# A lower bound from sets of anticommuting Pauli strings: the π electrons of the molecule NC1=BO1

The molecule CH₂BNO (SMILES NC1=BO1). Bond lengths in Å: N–C 1.31; C–O 1.29. We keep 4 electrons in 4 atom-centred combinations of RHF/6-31G orbitals, and freeze the other 24. They are 1 = p(N), 2 = p(C), 3 = p(B), 4 = p(O). Only the Coulomb integrals (pp|qq) are kept, and the mean field of the others is included in h.

H = Σ h_pq E_pq + ½ Σ (pq|rs) (E_pq E_rs − δ_qr E_ps), where E_pq = a†_p↑ a_q↑ + a†_p↓ a_q↓. It is defined by these rounded integrals, in units of 10 millihartree, with h_pq = h_qp and (pq|rs) = (qp|rs) = (rs|pq). Any others are zero.
h11 = −158, h22 = −143, h33 = −83, h44 = −172, h12 = −15, h13 = 2, h14 = 2, h23 = −10, h24 = −14, h34 = −10
(11|11) = 70, (11|22) = 35, (11|33) = 17, (11|44) = 22, (22|22) = 66, (22|33) = 29, (22|44) = 35, (33|33) = 50, (33|44) = 31, (44|44) = 82

Proved bounds are rounded outwards, and the gaps between them come from the printed numbers. Means, estimates and other approximate numbers below are rounded one at a time, so a list of them can miss its exact total in the last digit, and one that shows as zero may just be small. The bounds and gains that are used to compare choices come from unrounded coefficients, so a proof with rounded ones can differ from them. Choices that are combined are tuned again together, so their gains do not simply add.

The aim is to bound the lowest energy E with two up and two down electrons from below, mainly by using which terms of H anticommute.

## Pauli strings

Give each spin orbital a qubit, and write a string as its 4 up qubits, a dot and its 4 down qubits. The Jordan–Wigner mapping turns an occupation into (1 − Z)/2, and a hop a†_p a_q + a†_q a_p into (XZ…ZX + YZ…ZY)/2, running from p to q. With fixed numbers of up and down electrons, exchanging X and Y in a half that has an even number of each, as all of ours do, leaves a string's mean unchanged, and so does exchanging the two halves, in a ground state that is even or odd under reversing all spins. So we may add up the coefficients of such equivalent strings, and later use whichever of them is convenient. Then E is the mean, in that ground state, of
−320 + 49 ZIII·IIII + 11 IZII·IIII − 19 IIZI·IIII + 43 IIIZ·IIII + 17.5 ZZII·IIII + 8.5 ZIZI·IIII + 11 ZIIZ·IIII + 17.5 ZIII·ZIII + 17.5 ZIII·IZII + 8.5 ZIII·IIZI + 11 ZIII·IIIZ + 14.5 IZZI·IIII + 17.5 IZIZ·IIII + 16.5 IZII·IZII + 14.5 IZII·IIZI + 17.5 IZII·IIIZ + 15.5 IIZZ·IIII + 12.5 IIZI·IIZI + 15.5 IIZI·IIIZ + 20.5 IIIZ·IIIZ − 30 XXII·IIII + 4 XZXI·IIII + 4 XZZX·IIII − 20 IXXI·IIII − 28 IXZX·IIII − 20 IIXX·IIII

Each string P has P² = 1, so 1 ± P = (1 ± P)²/2 is a square. Bounding every string by itself gives E ≥ −320 − 464 = −784.

## A trial state

H is small enough to diagonalize numerically, so we use the ground state and its energy to choose a short trial state, allowing up to nine configurations and 36 determinants in all. For an upper bound, mix these configurations, where |↑↓02⟩ means a†_1↑ a†_2↓ a†_4↑ a†_4↓ acting on the vacuum, and so on:
φ1 = |2002⟩
φ2 = |↑↓02⟩ − |↓↑02⟩
φ3 = |2↑0↓⟩ − |2↓0↑⟩
φ4 = |20↑↓⟩ − |20↓↑⟩
φ5 = |↑20↓⟩ − |↓20↑⟩
φ6 = |↑↓↑↓⟩ − |↑↓↓↑⟩ − |↓↑↑↓⟩ + |↓↑↓↑⟩
φ7 = |0202⟩
φ8 = |2200⟩
φ9 = |2↑↓0⟩ − |2↓↑0⟩
The determinant |2002⟩ has the energy −2·158 − 2·172 + 70 + 82 + 4·22 = −420. By the Slater–Condon rules, the lower triangle of ⟨φi|H + 420|φj⟩ is
φ1: 0
φ2: −30, 12
φ3: −28, −4, 16
φ4: −20, 0, −20, 56
φ5: 0, 28, 30, 0, 64
φ6: 0, −40, −4, −60, 20, 132
φ7: 0, −30, 0, 0, 4, 0, 78
φ8: 0, 0, −28, 0, 4, 0, 0, 94
φ9: 0, 0, −20, −28, 0, −4, 0, −20, 162
Take ψ = 50 φ1 + 28 φ2 + 27 φ3 + 16 φ4 − 13 φ5 + 9 φ6 + 8 φ7 + 7 φ8 + 5 φ9. Then ⟨ψ|H + 420|ψ⟩ = −267096 and ⟨ψ|ψ⟩ = 6863, so E ≤ −420 − 267096/6863 ≤ −458.91.

## Using the numbers of electrons

A term c P wastes |c| + c ⟨P⟩, which we work out, like the later slacks and sums of squares, from unrounded means. In ψ, the strings with only Z waste about 268.3, because they can't all take their best signs at once, and the others waste 56.8. But the numbers of electrons are fixed, so
M↑ = ZIII·IIII + IZII·IIII + IIZI·IIII + IIIZ·IIII
is zero. So we can add ½ (M B + B M) for any B, which is the product M B without the pairs of strings that anticommute. Each string in B adds its coefficient to all its products with a single Z, so it can reduce several of them at once. We can also subtract a product (1 ± P)(1 ± P′) of commuting strings, which is a square, and wastes little if one factor nearly vanishes in ψ. We let B have a constant, each single Z and each hop with a nonzero (pq|rr), and allow every product in which P and P′ are single Z, or are ZZ that share a Z. We expect good multiples to cancel the strings whose signs are wrong for ψ, and to leave large ones with the right sign, as the next step will need those. To find the multiples, we don't use ψ, but look ahead, and tune them for a high bound together with sets of anticommuting strings of any size, with a small penalty on the products. We keep those multiples throughout, though others may suit single strings or pairs better. With multiples that were tuned numerically, together with anticommuting sets, adding
M↑ (−21.5 − 4.75 ZIII·IIII − 11.25 IZII·IIII − 3.75 IIZI·IIII − 6.25 IIIZ·IIII − 4.75 IIII·ZIII − 11.25 IIII·IZII − 3.75 IIII·IIZI − 6.25 IIII·IIIZ)
and subtracting
12.75(1 + ZIII·IIII)(1 + IIII·ZIII) + 8.75(1 − IIZI·IIII)(1 − IIII·IIZI) + 8.75(1 + IIIZ·IIII)(1 + IIII·IIIZ) + 1.25(1 + ZZII·IIII)(1 + ZIII·IZII) + 0.5(1 − IZZI·IIII)(1 + IZII·IZII) + 5.75(1 + IIZZ·IIII)(1 + IIZI·IIIZ)
leaves the constant −383.75 and these strings.

| string | coefficient | mean in ψ |
| --- | --- | --- |
| ZIII·IIII | 2 | −0.66 |
| IZII·IIII | −10.5 | 0.37 |
| IIZI·IIII | −23 | 0.87 |
| IIIZ·IIII | 4 | −0.59 |
| ZZII·IIII | 0.25 | −0.72 |
| ZIII·IZII | 0.25 | −0.17 |
| IZII·IZII | 3.5 | 0.01 |
| IIZZ·IIII | −0.25 | −0.72 |
| IIZI·IIIZ | −0.25 | −0.47 |
| IIIZ·IIIZ | −0.25 | 0.23 |
| XXII·IIII | −30 | 0.66 |
| XZXI·IIII | 4 | −0.07 |
| XZZX·IIII | 4 | −0.29 |
| IXXI·IIII | −20 | 0.17 |
| IXZX·IIII | −28 | 0.58 |
| IIXX·IIII | −20 | 0.42 |

The products waste about 1.6. Now the strings with only Z waste about 16.7 and the others 56.8, and bounding each by itself gives E ≥ −383.75 − 150.25 = −534.

## Pairs of anticommuting strings

Two strings anticommute when the number of places at which they have different letters, neither of them I, is odd. If all the strings in A = Σ c P anticommute with each other, their cross terms cancel and A² = Σ c². So for any r ≥ √(Σ c²), r + A ≥ (r + A)²/2r ≥ 0, and the whole set costs r in place of Σ |c|. We take r to be that root, rounded up. A small term x that joins a large term z then adds only about x²/2z. So we expect a string whose mean is small to do best with a partner that is large and already has the right sign. A large string can be divided among several sets, and it is best divided in proportion to the sizes of its partners.

Searching numerically through the 48 inequivalent pairs for the best bound, and then dropping any that add little, gives these.

| set | r | slack in ψ |
| --- | --- | --- |
| 2 ZIII·IIII + 4 XZZX·IIII | 4.48 | 2.01 |
| −8.5 IIZI·IIII − 7.6 IXXI·IIII | 11.41 | 2.71 |
| −10.5 IZII·IIII − 9.3 IYYI·IIII | 14.03 | 8.53 |
| 3.5 IZII·IZII − 3.1 IYYI·IIII | 4.68 | 4.18 |
| −30 XXII·IIII − 28 IYZY·IIII | 41.04 | 5.07 |
| 4 IIIZ·IIII − 3.6 IIXX·IIII | 5.39 | 1.53 |
| −14.5 IIZI·IIII − 12.8 IIYY·IIII | 19.35 | 1.35 |
| 4 XZXI·IIII − 3.6 IIYY·IIII | 5.39 | 3.60 |

That leaves, outside any set,
0.25 ZZII·IIII + 0.25 ZIII·IZII − 0.25 IIZZ·IIII − 0.25 IIZI·IIIZ − 0.25 IIIZ·IIIZ
whose sizes add up to 1.25, with a slack of about 1.27 in ψ.
Hence E ≥ −383.75 − 4.48 − 11.41 − 14.03 − 4.68 − 41.04 − 5.39 − 19.35 − 5.39 − 1.25 = −490.77.

## Larger sets

The same square shows that the means of anticommuting strings obey the uncertainty relation Σ ⟨P⟩² ≤ 1. The bound above, with its best shares, would be reached if each string had the mean −c/r of its set, or ±1 outside any set. A larger set can help only if those means break the relation. Repeat the numerical search, with sets of any size. Its result includes five larger sets. The table has the three with the largest r, and for comparison four random sets, cut to their three largest strings. The last column is what each would add alone to the pairs' bound (computed, not proved).

| source | strings | means that reach the bound | their sum of squares | the same sum in ψ | gain |
| --- | --- | --- | --- | --- | --- |
| the search | IZII·IIII, XXII·IIII, IYYI·IIII, IYZY·IIII | 0.75, 0.73, 0.66, 0.68 | 2.00 | 0.94 | 14.3 |
| the search | IIZI·IIII, XZXI·IIII, IXXI·IIII, IIYY·IIII | 0.75, −0.75, 0.66, 0.66 | 2.00 | 0.97 | 7.9 |
| the search | IZII·IZII, XXII·IIII, IYYI·IIII, IYZY·IIII | −0.75, 0.73, 0.66, 0.68 | 2.00 | 0.80 | 8.9 |
| random | ZZII·IIII, XZXI·IIII, XZZX·IIII | −1.00, −0.75, −0.89 | 2.36 | 0.60 | 0.5 |
| random | ZZII·IIII, XZZX·IIII, IXZX·IIII | −1.00, −0.89, 0.68 | 2.27 | 0.93 | 0.4 |
| random | ZZII·IIII, IXXI·IIII, IXZX·IIII | −1.00, 0.66, 0.68 | 1.91 | 0.88 | 0.2 |
| random | IIII·XZZX, IIII·IXZX, IIII·IIXX | −0.89, 0.68, 0.66 | 1.71 | 0.59 | 1.0 |

In full, that search gives these sets.

| set | r | slack in ψ |
| --- | --- | --- |
| 2 ZIII·IIII − 2.2 XXII·IIII + 0.4 XZXI·IIII + 1.1 XZZX·IIII | 3.2 | 0.09 |
| −10.5 IZII·IIII − 20.8 XXII·IIII − 8.7 IYYI·IIII − 17.5 IYZY·IIII | 30.42 | 1.19 |
| 3.5 IZII·IZII − 7 XXII·IIII − 2.9 IYYI·IIII − 5.9 IYZY·IIII | 10.23 | 1.74 |
| 4 IIIZ·IIII + 2.9 XZZX·IIII − 4.6 IXZX·IIII − 4.3 IIXX·IIII | 8.01 | 0.36 |
| −23 IIZI·IIII + 3.6 XZXI·IIII − 8.4 IXXI·IIII − 15.7 IIYY·IIII | 29.31 | 1.01 |

That leaves, outside any set,
0.25 ZZII·IIII + 0.25 ZIII·IZII − 0.25 IIZZ·IIII − 0.25 IIZI·IIIZ − 0.25 IIIZ·IIIZ
whose sizes add up to 1.25, with a slack of about 1.27 in ψ.
Hence E ≥ −383.75 − 3.2 − 30.42 − 10.23 − 8.01 − 29.31 − 1.25 = −466.17.

## Result

So −466.17 ≤ E ≤ −458.91 is proved for this Hamiltonian. The window is 7.26 wide (about 73 millihartree). Diagonalizing in floating point gives E ≈ −459.86, which isn't part of the proof.

# The same method for the π electrons of the molecule NC1=BO1 with its N–C bond stretched to 1.50 Å

The molecule CH₂BNO (SMILES NC1=BO1), with its N–C bond stretched from 1.31 to 1.50 Å. Bond lengths in Å: C–O 1.29. We keep 4 electrons in 4 atom-centred combinations of RHF/6-31G orbitals, and freeze the other 24. They are 1 = p(N), 2 = p(C), 3 = p(B), 4 = p(O). Only the Coulomb integrals (pp|qq) are kept, and the mean field of the others is included in h. Off-diagonal elements of h that are smaller than 20 millihartree are dropped.

H = Σ h_pq E_pq + ½ Σ (pq|rs) (E_pq E_rs − δ_qr E_ps), where E_pq = a†_p↑ a_q↑ + a†_p↓ a_q↓. It is defined by these rounded integrals, in units of 10 millihartree, with h_pq = h_qp and (pq|rs) = (qp|rs) = (rs|pq). Any others are zero.
h11 = −153, h22 = −138, h33 = −82, h44 = −169, h12 = −11, h13 = 2, h23 = −10, h24 = −14, h34 = −10
(11|11) = 67, (11|22) = 31, (11|33) = 16, (11|44) = 21, (22|22) = 65, (22|33) = 29, (22|44) = 35, (33|33) = 50, (33|44) = 31, (44|44) = 82

The aim is to bound the lowest energy E with two up and two down electrons from below, mainly by using which terms of H anticommute.

## Pauli strings

Give each spin orbital a qubit, and write a string as its 4 up qubits, a dot and its 4 down qubits. With fixed numbers of up and down electrons, exchanging X and Y in a half that has an even number of each, as all of ours do, leaves a string's mean unchanged, and so does exchanging the two halves, in a ground state that is even or odd under reversing all spins. So we may add up the coefficients of such equivalent strings, and later use whichever of them is convenient. Then E is the mean, in that ground state, of
−313 + 51.5 ZIII·IIII + 10.5 IZII·IIII − 19 IIZI·IIII + 41 IIIZ·IIII + 15.5 ZZII·IIII + 8 ZIZI·IIII + 10.5 ZIIZ·IIII + 16.75 ZIII·ZIII + 15.5 ZIII·IZII + 8 ZIII·IIZI + 10.5 ZIII·IIIZ + 14.5 IZZI·IIII + 17.5 IZIZ·IIII + 16.25 IZII·IZII + 14.5 IZII·IIZI + 17.5 IZII·IIIZ + 15.5 IIZZ·IIII + 12.5 IIZI·IIZI + 15.5 IIZI·IIIZ + 20.5 IIIZ·IIIZ − 22 XXII·IIII + 4 XZXI·IIII − 20 IXXI·IIII − 28 IXZX·IIII − 20 IIXX·IIII

Bounding every string by itself gives E ≥ −313 − 445 = −758.

## A trial state

H is small enough to diagonalize numerically, so we use the ground state and its energy to choose a short trial state, allowing up to nine configurations and 36 determinants in all. For an upper bound, mix these configurations, where |2↑0↓⟩ means a†_1↑ a†_1↓ a†_2↑ a†_4↓ acting on the vacuum, and so on:
φ1 = |2002⟩
φ2 = |2↑0↓⟩ − |2↓0↑⟩
φ3 = |20↑↓⟩ − |20↓↑⟩
φ4 = |↑↓02⟩ − |↓↑02⟩
φ5 = |↑20↓⟩ − |↓20↑⟩
φ6 = |↑↓↑↓⟩ − |↑↓↓↑⟩ − |↓↑↑↓⟩ + |↓↑↓↑⟩
φ7 = |2200⟩
φ8 = |2↑↓0⟩ − |2↓↑0⟩
φ9 = |0202⟩
The determinant |2002⟩ has the energy −2·153 − 2·169 + 67 + 82 + 4·21 = −411. By the Slater–Condon rules, the lower triangle of ⟨φi|H + 411|φj⟩ is
φ1: 0
φ2: −28, 8
φ3: −20, −20, 52
φ4: −22, 0, 0, 14
φ5: 0, 22, 0, 28, 62
φ6: 0, −4, −44, −40, 20, 128
φ7: 0, −28, 0, 0, 0, 0, 85
φ8: 0, −20, −28, 0, 0, 0, −20, 150
φ9: 0, 0, 0, −22, 0, 0, 0, 0, 84
Take ψ = 50 φ1 + 31 φ2 + 18 φ3 + 22 φ4 − 11 φ5 + 8 φ6 + 8 φ7 + 6 φ8 + 4 φ9. Then ⟨ψ|H + 411|ψ⟩ = −228310 and ⟨ψ|ψ⟩ = 6688, so E ≤ −411 − 228310/6688 ≤ −445.13.

## Using the numbers of electrons

A term c P wastes |c| + c ⟨P⟩, which we work out, like the later slacks and sums of squares, from unrounded means. In ψ, the strings with only Z waste about 261.9, because they can't all take their best signs at once, and the others waste 51.0. But the numbers of electrons are fixed, so
M↑ = ZIII·IIII + IZII·IIII + IIZI·IIII + IIIZ·IIII
is zero. So we can add ½ (M B + B M) for any B, which is the product M B without the pairs of strings that anticommute. With multiples that were tuned numerically, together with anticommuting sets, adding
M↑ (−21 − 2 ZIII·IIII − 8.5 IZII·IIII − 6 IIZI·IIII − 9 IIIZ·IIII − 2 IIII·ZIII − 8.5 IIII·IZII − 6 IIII·IIZI − 9 IIII·IIIZ)
and subtracting
14.75(1 + ZIII·IIII)(1 + IIII·ZIII) + 6.5(1 − IIZI·IIII)(1 − IIII·IIZI) + 10(1 + IIIZ·IIII)(1 + IIII·IIIZ) + 5(1 + ZZII·IIII)(1 + ZIII·IZII) + 0.5(1 − ZIIZ·IIII)(1 − ZIII·IIIZ) + 0.5(1 + IIZZ·IIII)(1 + IIZI·IIIZ)
leaves the constant −375.75 and these strings.

| string | coefficient | mean in ψ |
| --- | --- | --- |
| ZIII·IIII | 1 | −0.78 |
| IZII·IIII | −10.5 | 0.42 |
| IIZI·IIII | −27 | 0.85 |
| IZII·IZII | 2.75 | 0.04 |
| IIIZ·IIIZ | 0.5 | 0.08 |
| XXII·IIII | −22 | 0.54 |
| XZXI·IIII | 4 | −0.07 |
| IXXI·IIII | −20 | 0.21 |
| IXZX·IIII | −28 | 0.64 |
| IIXX·IIII | −20 | 0.43 |

The products waste about 1.7. Now the strings with only Z waste about 13.6 and the others 51.0, and bounding each by itself gives E ≥ −375.75 − 135.75 = −511.5.

## Pairs of anticommuting strings

Searching numerically through the 21 inequivalent pairs for the best bound, and then dropping any that add little, gives these.

| set | r | slack in ψ |
| --- | --- | --- |
| −7.5 IIZI·IIII − 7.7 IXXI·IIII | 10.75 | 2.75 |
| 4 XZXI·IIII − 4.1 IXXI·IIII | 5.73 | 4.58 |
| −8 XXII·IIII − 8.2 IYYI·IIII | 11.46 | 5.41 |
| −10.5 IZII·IIII − 10.8 IYZY·IIII | 15.07 | 3.70 |
| 2.75 IZII·IZII − 2.8 IYZY·IIII | 3.93 | 2.24 |
| −14 XXII·IIII − 14.4 IYZY·IIII | 20.09 | 3.23 |
| −19.5 IIZI·IIII − 20 IIYY·IIII | 27.94 | 2.69 |

That leaves, outside any set,
ZIII·IIII + 0.5 IIIZ·IIIZ
whose sizes add up to 1.5, with a slack of about 0.77 in ψ.
Hence E ≥ −375.75 − 10.75 − 5.73 − 11.46 − 15.07 − 3.93 − 20.09 − 27.94 − 1.5 = −472.22.

## Larger sets

Repeat the numerical search, with sets of any size. Its result includes three larger sets. The table has those, and for comparison two random sets, cut to their three largest strings. The last column is what each would add alone to the pairs' bound (computed, not proved).

| source | strings | means that reach the bound | their sum of squares | the same sum in ψ | gain |
| --- | --- | --- | --- | --- | --- |
| the search | IIZI·IIII, XZXI·IIII, IXXI·IIII, IIYY·IIII | 0.70, −0.70, 0.72, 0.72 | 2.00 | 0.96 | 10.6 |
| the search | IZII·IIII, XXII·IIII, IYYI·IIII, IYZY·IIII | 0.70, 0.70, 0.72, 0.72 | 2.00 | 0.93 | 13.5 |
| the search | IZII·IZII, XXII·IIII, IYYI·IIII, IYZY·IIII | −0.70, 0.70, 0.72, 0.72 | 2.00 | 0.75 | 8.8 |
| random | ZIII·IIII, XXII·IIII, XZXI·IIII | −1.00, 0.70, −0.70 | 1.97 | 0.90 | 0.7 |
| random | IIIZ·IIIZ, IXZX·IIII, IIXX·IIII | −1.00, 0.72, 0.72 | 2.03 | 0.60 | 0.5 |

In full, that search gives these sets.

| set | r | slack in ψ |
| --- | --- | --- |
| −10.5 IZII·IIII − 17.4 XXII·IIII − 8.4 IYYI·IIII − 22.2 IYZY·IIII | 31.25 | 1.36 |
| 2.75 IZII·IZII − 4.6 XXII·IIII − 2.2 IYYI·IIII − 5.8 IYZY·IIII | 8.2 | 1.62 |
| −27 IIZI·IIII + 4 XZXI·IIII − 9.4 IXXI·IIII − 20 IIYY·IIII | 35.12 | 1.21 |

That leaves, outside any set,
ZIII·IIII + 0.5 IIIZ·IIIZ
whose sizes add up to 1.5, with a slack of about 0.77 in ψ.
Hence E ≥ −375.75 − 31.25 − 8.2 − 35.12 − 1.5 = −451.82.

## Result

So −451.82 ≤ E ≤ −445.13 is proved for this Hamiltonian. The window is 6.69 wide (about 67 millihartree). Diagonalizing in floating point gives E ≈ −445.81, which isn't part of the proof.

# The same method for the π electrons of the molecule NC1=BO1 with its N–C bond stretched to 2.90 Å

The molecule CH₂BNO (SMILES NC1=BO1), with its N–C bond stretched from 1.31 to 2.90 Å. Bond lengths in Å: C–O 1.29. We keep 4 electrons in 4 atom-centred combinations of RHF/6-31G orbitals, and freeze the other 24. They are 1 = p(N), 2 = p(C), 3 = p(B), 4 = p(O). Only the Coulomb integrals (pp|qq) are kept, and the mean field of the others is included in h. Off-diagonal elements of h that are smaller than 20 millihartree are dropped.

H = Σ h_pq E_pq + ½ Σ (pq|rs) (E_pq E_rs − δ_qr E_ps), where E_pq = a†_p↑ a_q↑ + a†_p↓ a_q↓. It is defined by these rounded integrals, in units of 10 millihartree, with h_pq = h_qp and (pq|rs) = (qp|rs) = (rs|pq). Any others are zero.
h11 = −134, h22 = −109, h33 = −75, h44 = −156, h23 = −10, h24 = −14, h34 = −10
(11|11) = 65, (11|22) = 18, (11|33) = 12, (11|44) = 14, (22|22) = 65, (22|33) = 29, (22|44) = 35, (33|33) = 50, (33|44) = 31, (44|44) = 83

The aim is to bound the lowest energy E with two up and two down electrons from below, mainly by using which terms of H anticommute.

## Pauli strings

Give each spin orbital a qubit, and write a string as its 4 up qubits, a dot and its 4 down qubits. With fixed numbers of up and down electrons, exchanging X and Y in a half that has an even number of each, as all of ours do, leaves a string's mean unchanged, and so does exchanging the two halves, in a ground state that is even or odd under reversing all spins. So we may add up the coefficients of such equivalent strings, and later use whichever of them is convenient. Then E is the mean, in that ground state, of
−269.25 + 57.5 ZIII·IIII − 5.5 IZII·IIII − 22 IIZI·IIII + 34.5 IIIZ·IIII + 9 ZZII·IIII + 6 ZIZI·IIII + 7 ZIIZ·IIII + 16.25 ZIII·ZIII + 9 ZIII·IZII + 6 ZIII·IIZI + 7 ZIII·IIIZ + 14.5 IZZI·IIII + 17.5 IZIZ·IIII + 16.25 IZII·IZII + 14.5 IZII·IIZI + 17.5 IZII·IIIZ + 15.5 IIZZ·IIII + 12.5 IIZI·IIZI + 15.5 IIZI·IIIZ + 20.75 IIIZ·IIIZ − 20 IXXI·IIII − 28 IXZX·IIII − 20 IIXX·IIII

Bounding every string by itself gives E ≥ −269.25 − 392.25 = −661.5.

## A trial state

H is small enough to diagonalize numerically, so we use the ground state and its energy to choose a short trial state, allowing up to nine configurations and 36 determinants in all. For an upper bound, mix these configurations, where |2↑0↓⟩ means a†_1↑ a†_1↓ a†_2↑ a†_4↓ acting on the vacuum, and so on:
φ1 = |2002⟩
φ2 = |2↑0↓⟩ − |2↓0↑⟩
φ3 = |20↑↓⟩ − |20↓↑⟩
φ4 = |2200⟩
φ5 = |2↑↓0⟩ − |2↓↑0⟩
φ6 = |2020⟩
The determinant |2002⟩ has the energy −2·134 − 2·156 + 65 + 83 + 4·14 = −376. By the Slater–Condon rules, the lower triangle of ⟨φi|H + 376|φj⟩ is
φ1: 0
φ2: −28, 14
φ3: −20, −20, 50
φ4: 0, −28, 0, 92
φ5: 0, −20, −28, −20, 156
φ6: 0, 0, −20, 0, −20, 121
Take ψ = 50 φ1 + 33 φ2 + 19 φ3 + 9 φ4 + 7 φ5 + 4 φ6. Then ⟨ψ|H + 376|ψ⟩ = −145152 and ⟨ψ|ψ⟩ = 5595, so E ≤ −376 − 145152/5595 ≤ −401.94.

## Using the numbers of electrons

A term c P wastes |c| + c ⟨P⟩, which we work out, like the later slacks and sums of squares, from unrounded means. In ψ, the strings with only Z waste about 226.5, because they can't all take their best signs at once, and the others waste 33.1. But the numbers of electrons are fixed, so
M↑ = ZIII·IIII + IZII·IIII + IIZI·IIII + IIIZ·IIII
is zero. So we can add ½ (M B + B M) for any B, which is the product M B without the pairs of strings that anticommute. With multiples that were tuned numerically, together with anticommuting sets, adding
M↑ (−22 − 8.5 IZII·IIII − 6 IIZI·IIII − 9 IIIZ·IIII − 8.5 IIII·IZII − 6 IIII·IIZI − 9 IIII·IIIZ)
and subtracting
16.25(1 + ZIII·IIII)(1 + IIII·ZIII) + 7.25(1 − IZII·IIII)(1 − IIII·IZII) + 6.5(1 − IIZI·IIII)(1 − IIII·IIZI) + 6.25(1 + IIIZ·IIII)(1 + IIII·IIIZ) + 0.5(1 + ZZII·IIII)(1 + ZIII·IZII) + 2(1 − ZIIZ·IIII)(1 − ZIII·IIIZ) + 0.5(1 + IIZZ·IIII)(1 + IIZI·IIIZ)
leaves the constant −332 and these strings.

| string | coefficient | mean in ψ |
| --- | --- | --- |
| ZIII·IIII | 3 | −1.00 |
| IZII·IIII | −13 | 0.56 |
| IIZI·IIII | −31 | 0.85 |
| IIIZ·IIIZ | 3 | −0.04 |
| IXXI·IIII | −20 | 0.26 |
| IXZX·IIII | −28 | 0.74 |
| IIXX·IIII | −20 | 0.45 |

The products waste about 1.7. Now the strings with only Z waste about 13.3 and the others 33.1, and bounding each by itself gives E ≥ −332 − 118 = −450.

## Pairs of anticommuting strings

Searching numerically through the nine inequivalent pairs for the best bound, and then dropping any that add little, gives these.

| set | r | slack in ψ |
| --- | --- | --- |
| −21.1 IIZI·IIII − 20 IXXI·IIII | 29.08 | 6.06 |
| −13 IZII·IIII − 13.7 IXZX·IIII | 18.89 | 1.37 |
| 3 IIIZ·IIIZ − 3.2 IXZX·IIII | 4.39 | 1.90 |
| −11.1 IXZX·IIII − 10.6 IIXX·IIII | 15.35 | 2.33 |
| −9.9 IIZI·IIII − 9.4 IIYY·IIII | 13.66 | 1.04 |

That leaves, outside any set,
3 ZIII·IIII
whose sizes add up to 3, with a slack of about 0.00 in ψ.
Hence E ≥ −332 − 29.08 − 18.89 − 4.39 − 15.35 − 13.66 − 3 = −416.37.

## Larger sets

Repeat the numerical search, with sets of any size. Its result includes three larger sets. The table has those. The last column is what each would add alone to the pairs' bound (computed, not proved).

| source | strings | means that reach the bound | their sum of squares | the same sum in ψ | gain |
| --- | --- | --- | --- | --- | --- |
| the search | IIZI·IIII, IXXI·IIII, IIYY·IIII | 0.73, 0.69, 0.69 | 1.47 | 0.99 | 7.1 |
| the search | IZII·IIII, IXXI·IIII, IXZX·IIII | 0.69, 0.69, 0.73 | 1.47 | 0.94 | 5.7 |
| the search | IIIZ·IIIZ, IXZX·IIII, IIXX·IIII | −0.69, 0.73, 0.69 | 1.47 | 0.76 | 1.8 |

In full, that search gives these sets.

| set | r | slack in ψ |
| --- | --- | --- |
| −13 IZII·IIII − 8.3 IXXI·IIII − 21.5 IXZX·IIII | 26.47 | 1.02 |
| 3 IIIZ·IIIZ − 6.5 IXZX·IIII − 3.5 IIXX·IIII | 7.97 | 1.45 |
| −31 IIZI·IIII − 11.7 IXXI·IIII − 16.5 IIYY·IIII | 37.02 | 0.32 |

That leaves, outside any set,
3 ZIII·IIII
whose sizes add up to 3, with a slack of about 0.00 in ψ.
Hence E ≥ −332 − 26.47 − 7.97 − 37.02 − 3 = −406.46.

## Result

So −406.46 ≤ E ≤ −401.94 is proved for this Hamiltonian. The window is 4.52 wide (about 45 millihartree). Diagonalizing in floating point gives E ≈ −401.95, which isn't part of the proof.